Cutting a 2×7 ladder into fragments: lower bounds in the attractive Hubbard model

The 14 sites have one orbital each, and the 19 bonds are 1–2–…–7, 8–9–…–14, 1–8, 2–9, 3–10, 4–11, 5–12, 6–13 and 7–14. The Hamiltonian is H = −t Σ hᵢⱼ + U Σ nᵢ↑nᵢ↓, where hᵢⱼ = Σσ (c†ᵢσ cⱼσ + h.c.) hops along a bond. Here t = 1 and U = −2, so energies are in units of t.

We bound E₀, the lowest energy of this finite lattice model with 14 electrons, using interacting pieces of at most six sites.

Bounds are rounded outwards (lower ones down, upper ones up). Gaps and percentages come from the printed numbers.

From above, the best determinant found gives −26.268 and a matrix-product state of bond dimension 200 gives E₀ ≤ −27.081, with a hopping energy of −18.0. For a lower bound, put xᵢ = nᵢ − 1 and qᵢ = xᵢ²/2. Since Σxᵢ = 0, the on-site terms equal −2Σqᵢ. If H is cut into pieces, E₀ is at least the sum of their lowest eigenvalues, each taken over all electron numbers N and spins S (Anderson's bound).

Start with the squares. Each term is shared equally among those of the six pieces that contain it. Like pieces share a row.

piece | how many | N, S | energy ≥
−(h₁₂ + h₁₈ + h₈₉) − (1/2)h₂₉ − 2(q₁ + q₈) − (q₂ + q₉) | 2 | 4, 0 | −5.9193
−(h₂₃ + h₉,₁₀) − (1/2)(h₂₉ + h₃,₁₀) − (q₂ + q₃ + q₉ + q₁₀) | 4 | 4, 0 | −5.1326

So E₀ ≥ −2×5.9193 − 4×5.1326 = −32.3690. The pieces' ground states disagree: ⟨h₂₉⟩ is −0.24 in {1, 2, 8, 9} but 0.02 in {2, 3, 9, 10} (the symmetry-averaged trial state has 0.49), and ⟨q₂⟩ is 0.315 in {2, 3, 9, 10} but 0.356 in {1, 2, 8, 9} (the trial state has 0.325). Moving a little of a term to the piece where it contributes the higher energy raises the sum.

The next table tunes the shares, then adds a free-electron piece that spans the whole graph (its minimum is −Σ|one-electron levels|), and then lets overlapping pieces trade terms Sᵢ·Sⱼ, xᵢxⱼ and longer hops that cancel in the sum. A piece that lies inside a larger one is dropped.

pieces | how many | sites in each | equal | tuned | free piece | trades | gap/hopping energy | seconds
bonds | 19 | 2 | −45.66 | −45.64 | −31.72 | −31.72 | 26% | 0.8
stars (a site and its neighbours) | 14 | 3–4 | −32.47 | −30.98 | −29.72 | −29.69 | 14% | 0.9
connected triples | 34 | 3 | −35.74 | −34.79 | −30.33 | −30.33 | 18% | 1.7
squares | 6 | 4 | −32.37 | −32.23 | −29.72 | −29.70 | 15% | 0.6
connected sets of four | 54 | 4 | −34.82 | −29.52 | −29.19 | −28.92 | 10% | 8.1
fused squares (joined in pairs where they share a bond) | 5 | 6 | −29.95 | −28.78 | −28.47 | −27.97 | 4.9% | 9.0
bonds with all their neighbours | 13 | 6 | −31.22 | −28.78 | −28.47 | −27.94 | 4.8% | 26

For the bonds with all their neighbours, the three steps remove 59%, 7% and 13% of the equal shares' gap.

Here is a whole certificate on the fused squares, with the shares from the column “trades” rounded. Copies are images under the symmetries of H. A piece's slack is its mean in the symmetry-averaged trial state less its bound.

piece | copies | N, S | energy ≥ | slack
−0.9(h₁₂ + h₈₉) − 0.99h₁₈ − 0.11(h₁,₁₀ + h₃₈) − 0.36(h₂₃ + h₉,₁₀) − 0.8h₂₉ − 0.1h₃,₁₀ − 2(q₁ + q₈) − 2.04(q₂ + q₉) + 0.13(q₃ + q₁₀) − 0.07(x₂x₃ + x₉x₁₀) + 0.02x₂x₉ − 0.04(x₂x₁₀ + x₃x₉) − 0.05x₃x₁₀ − 0.03(S₂·S₃ + S₉·S₁₀) + 0.29S₂·S₉ + 0.11(S₂·S₁₀ + S₃·S₉) − 0.27S₃·S₁₀ | 2 | 6, 1 | −6.757 | 0.107
−0.5(h₂₃ + h₉,₁₀) − 0.26h₂₉ − 0.16(h₂,₁₁ + h₄₉) − 0.37(h₃₄ + h₁₀,₁₁) − 0.78h₃,₁₀ − 0.11h₄,₁₁ + 0.04(q₂ + q₉) − 2.1(q₃ + q₁₀) − 0.15(q₄ + q₁₁) + 0.07(x₂x₃ + x₉x₁₀) − 0.02x₂x₉ + 0.04(x₂x₁₀ + x₃x₉) + 0.03(x₃x₄ + x₃x₁₁ + x₄x₁₀ + x₁₀x₁₁) + 0.06x₃x₁₀ + 0.03(S₂·S₃ + S₉·S₁₀) − 0.29S₂·S₉ − 0.11(S₂·S₁₀ + S₃·S₉) + 0.29(S₃·S₄ + S₁₀·S₁₁) + 0.3S₃·S₁₀ + 0.36(S₃·S₁₁ + S₄·S₁₀) + 0.21S₄·S₁₁ | 2 | 5, 1/2 or 7, 1/2 | −4.128 | 0.157
−0.44(h₃₄ + h₄₅ + h₁₀,₁₁ + h₁₁,₁₂) − 0.18(h₃,₁₀ + h₅,₁₂) − 0.17(h₃,₁₂ + h₅,₁₀) − 0.83h₄,₁₁ − 0.03(q₃ + q₅ + q₁₀ + q₁₂) − 1.7(q₄ + q₁₁) − 0.03(x₃x₄ + x₃x₁₁ + x₄x₅ + x₄x₁₀ + x₄x₁₂ + x₅x₁₁ + x₁₀x₁₁ + x₁₁x₁₂) − 0.01(x₃x₁₀ + x₅x₁₂) − 0.29(S₃·S₄ + S₄·S₅ + S₁₀·S₁₁ + S₁₁·S₁₂) − 0.03(S₃·S₁₀ + S₅·S₁₂) − 0.36(S₃·S₁₁ + S₄·S₁₀ + S₄·S₁₂ + S₅·S₁₁) − 0.42S₄·S₁₁ | 1 | 2, 0 or 10, 0 | −3.567 | 0.122
−0.1(h₁₂ + h₆₇ + h₈₉ + h₁₃,₁₄) − 0.01(h₁₈ + h₇,₁₄) + 0.11(h₁,₁₀ + h₃₈ + h₅,₁₄ + h₇,₁₂) − 0.14(h₂₃ + h₅₆ + h₉,₁₀ + h₁₂,₁₃) + 0.06(h₂₉ + h₃,₁₀ + h₅,₁₂ + h₆,₁₃) + 0.16(h₂,₁₁ + h₄₉ + h₄,₁₃ + h₆,₁₁) − 0.19(h₃₄ + h₄₅ + h₁₀,₁₁ + h₁₁,₁₂) + 0.17(h₃,₁₂ + h₅,₁₀) + 0.05h₄,₁₁ | 1 | free | −2.666 | 0.271

So E₀ ≥ −2×6.757 − 2×4.128 − 3.567 − 2.666 = −28.003. The slacks of all copies add up to 0.921, which is this certificate's gap up to rounding, and 34% of that lies in the piece on {2, 3, 4, 9, 10, 11} and its image. The best entry in the table of all the cuts gives −27.94 ≤ E₀ ≤ −27.081.